Finite-size gap criteria for an AKLT chain with uniaxial anisotropy

On an infinite chain with the spin-1 states |+⟩, |0⟩, |−⟩, Ω has amplitudes ⋯A(s₁)A(s₂)⋯, where
A(+) = [[0,9], [0,0]]
A(0) = [[1,0], [0,−1]]
A(−) = [[0,0], [−1,0]]
In H = Σhᵢ, each h projects 2 adjacent sites on the kernel of their density matrix in Ω. Bound the bulk gap Δ.

All bounds are rounded outwards (lower ones down, upper ones up). The percentage width comes from the printed bounds, as does the factor after “at least”, which is rounded down.

The entries of A(s₁)A(s₂) give the 2-site states that occur in Ω:
(1,1): −9|+−⟩ + |00⟩
(1,2): −9|+0⟩ + 9|0+⟩
(2,1): |0−⟩ − |−0⟩
(2,2): |00⟩ − 9|−+⟩
They span 4 of 9 dimensions. Products of length 2 span all 2×2 matrices and 3 sites have exactly 4 zero-energy states. So on any longer stretch those differ only by their end indices, and Ω is the infinite chain's only one. The range of h is the orthogonal complement, spanned by these orthogonal vectors (squared norms in brackets):
φ₁ = |++⟩ (1)
φ₂ = |−−⟩ (1)
φ₃ = |+0⟩ + |0+⟩ (2)
φ₄ = |+−⟩ + 9|00⟩ + |−+⟩ (83)
φ₅ = |0−⟩ + |−0⟩ (2)

H² is H plus anticommutators, and only those of overlapping terms can be negative. Projectors obey {h₁,h₂} ≥ −c(h₁ + h₂), where c² is the largest eigenvalue x < 1 of h₁h₂. Its distinct blocks with such an x above 0, with the inner products of the unnormalized vectors:
φ₁|0⟩, φ₃|+⟩ against |0⟩φ₁, |+⟩φ₃: [[0,1], [1,1]]; (4x − 1)(x − 1) = 0; x = 1/4
φ₁|−⟩, φ₃|0⟩, φ₄|+⟩ against |−⟩φ₁, |0⟩φ₃, |+⟩φ₄: [[0,0,1], [0,1,9], [1,9,1]]; (6889x − 1)(4x − 1)(x − 1) = 0; x = 1/4
φ₃|−⟩, φ₄|0⟩, φ₅|+⟩ against |−⟩φ₃, |0⟩φ₄, |+⟩φ₅: [[0,1,1], [1,81,1], [1,1,0]]; (27556x − 6241)(4x − 1)(x − 1) = 0; x = 1/4
So c ≤ 1/2: H² ≥ (1 − 2c)H just fails.

Finite-size criteria. Let εₘ be the least nonzero level of m consecutive terms. Here ε₆ ≥ 0.1202, so for weights wⱼ the translates of (Σwⱼhⱼ)² sum to at least ε₆(Σwⱼ)²H/6, by Cauchy–Schwarz. That sum counts the products of terms n apart with weight qₙ = Σwⱼwⱼ₊ₙ. Compared with q₁H², it lacks only products of commuting terms, which are ≥ 0, and h² = h bounds its excess.
Knabe's flat weights: w = (1, 1, 1, 1, 1, 1), q = (6, 5, 4, 3, 2, 1), so 5H² + H ≥ (6²/6)·0.1202H, which is empty unless ε₆ > 1/6.
Gosset and Mozgunov's j(m + 1 − j): w = (3, 5, 6, 6, 5, 3), q = (140, 126, 96, 61, 30, 9), so 126H² + 14H ≥ (28²/6)·0.1202H, and Δ ≥ 0.0135.

The transfer map E(X) = ΣA(s)XA(s)ᵀ is [[1,81], [1,1]] on X₁₁,X₂₂ and −1 on X₁₂ (likewise transposed). From (x + 8)(x + 1)²(x − 10) = 0 its top eigenvalue is λ = 10, with left eigenvector L = diag(1, 9) and right R = diag(9, 1). The next in modulus is −8, so the correlation length is 4.48.

Upper bound. Superpose, with phases zˣ = e^(ikx), the states in which site x has B in place of A, where B(+) = 0, B(0) = e₂₂, B(−) = e₂₁ in matrix units eᵢⱼ. A term of H feels only the copies with B under it, and each φ with N ≠ 0 contributes:
φ | N = ⟨φ|BA + zAB⟩ | tr(N†LNR)/‖φ‖²
φ₃ | 9ze₁₂ | 81/2
φ₄ | 9ze₁₁ − 9ze₂₂ | 1458/83
φ₅ | −ze₂₁ | 81/2
The sum 8181/83, over λ²tr(LR) = 1800, is the energy per site: 909/16600 at k = π. Less their component −1/2 along Ω, copies 0,1,2,3 sites apart overlap by 1/4, −1/5, 4/25, −16/125, and the Fourier sum of all overlaps is the squared norm per site, 9/4. So Δ ≤ 0.0244. The single mode Σₓe^(ikx)(Oₓ − ⟨O⟩)Ω with O = Sᶻ and k = π gives 0.0244. Optimizing B on 1, 2, 3, 4, 5 sites (8, 24, 72, 216, 648 parameters, 1 s) gives Δ ≤ 101/4150, 0.024310, 0.024309, 0.024309, 0.024309 at k = π.

The lower bounds from each length follow, except Knabe's, which is never positive. A semidefinite program also finds a γ for which H² − γH splits into positive m-term pieces and positive distant products, so Δ ≥ γ.
m | largest matrix | εₘ ≥ | Gosset–Mozgunov | unknowns in the program | γ | seconds
2 | 7 | 1/2 | none | 5 | none | 0.01
3 | 19 | 0.3063 | 7/800 | 59 | 0.0230 | 0.04
4 | 51 | 0.2088 | 0.0104 | 525 | 0.024226 | 0.2
5 | 141 | 0.1540 | 0.0121 | 4407 | 0.024250 | 19
6 | 393 | 0.1202 | 0.0135 | – | not run | 0.3

So 0.024250 ≤ Δ ≤ 0.024309, a width of 0.24% of the upper bound. The level ε₆ exceeds Δ by a factor of at least 4.9.

Multiplying A(0) by t and rebuilding h gives these brackets, from γ on 4 terms and B on 4 sites:
t | correlation length | Δ
1/3 | 40.5 | 0.000304 to 0.000305
1/2 | 18.0 | 0.00154 to 0.00155
1 | 4.48 | 0.0242 to 0.0244
2 | 1.05 | 0.295 to 0.297
3 | 1.44 | 0.177 to 0.189